15 spin-polarized electrons in a three-dimensional parabolic dot

N = 15 spin-polarized electrons have H = Σ½(pᵢ² + rᵢ²) + ΣV(rᵢⱼ) on ℝ³, in oscillator units, with V = 0.25/r for each of 105 pair distances r. This is Hooke's atom with ω = 16 in atomic units. E is the ground-state energy.

Bounds are rounded outwards (lower ones down, upper ones up), and the constants in the tangent bound in the safe direction. Gaps come from the printed numbers.

Filling shells gives 1 × 1.5 + 3 × 2.5 + 6 × 3.5 + 5 × 4.5 = 52.5 for V = 0, of which 51 is internal. Keeping fractions x of the internal kinetic energy and y of the trap leaves 51√(xy).

Tangent: convexity in r² gives 1/r ≥ 3/(2 × 2.85) − r²/(2 × 2.85³). Over 105 pairs that uses 15 × 0.25/2.85³ ≤ 0.16200 of the trap, so E ≥ 1.5 + 51√0.83800 + 39.375/2.85, at least 62.00.

Pairs: give them 0.02 of the kinetic energy and 0.18 of the trap, as 0.04p²/15 + 0.18r²/30 + 0.25/r each. Its levels are certified to be at least 0.1440 in odd states. So E ≥ 1.5 + 51√(0.98 × 0.82) + 105 × 0.1440 ≥ 62.33. Giving them everything, as Hall and Post do, yields 49.66.

Onsager: centre a countercharge 15 on the centre of mass, ρ = 0, filling a ball of radius 2.75. Its potential is at least 22.5(1 − ρ²/22.6875)/2.75, and its self-energy is 135/2.75. Spreading each electron in a ball of radius 2.75/∛15 costs at most 0.9∛15/2.75. As field energy is positive, ΣV + 0.18032 × ½Σρᵢ² ≥ 0.25 × (73.636 − 12.107) up to rounding, so E ≥ 1.5 + 51√0.81968 + 15.382, at least 63.05.

From above, average the C(10, 5) determinants of least quanta at internal frequency Ω. By relative quanta q, with 1/r in units of √(Ω/2π):
q | pairs | ⟨1/r⟩ | product
1 | 2615/48 | 4/3 | 72.639
3 | 985/24 | 1 | 41.042
5 | 455/48 | 5/6 | 7.899
The sum is 121.580, so the energy is 1.5 + 25.5(Ω + 1/Ω) + 12.126√Ω, and Ω = 0.89 gives E ≤ 64.29.

Relative to the shift 64.29 − 52.5, the gaps are 19% for the tangent, 17% for pairs and 11% for Onsager, so 63.05 ≤ E ≤ 64.29.

For other N:
N | free | tangent point | tangent bound | radius | Onsager | Ω | upper
7 | 19.5 | 2.5 | 21.61 | 2.5 | 21.66 | 0.93 | 22.08
14 | 48 | 2.8 | 56.31 | 2.7 | 57.18 | 0.9 | 58.31
16 | 57 | 2.85 | 67.76 | 2.75 | 69.02 | 0.89 | 70.37
30 | 130 | 3.2 | 165.31 | 3.05 | 171.23 | 0.85 | 174.37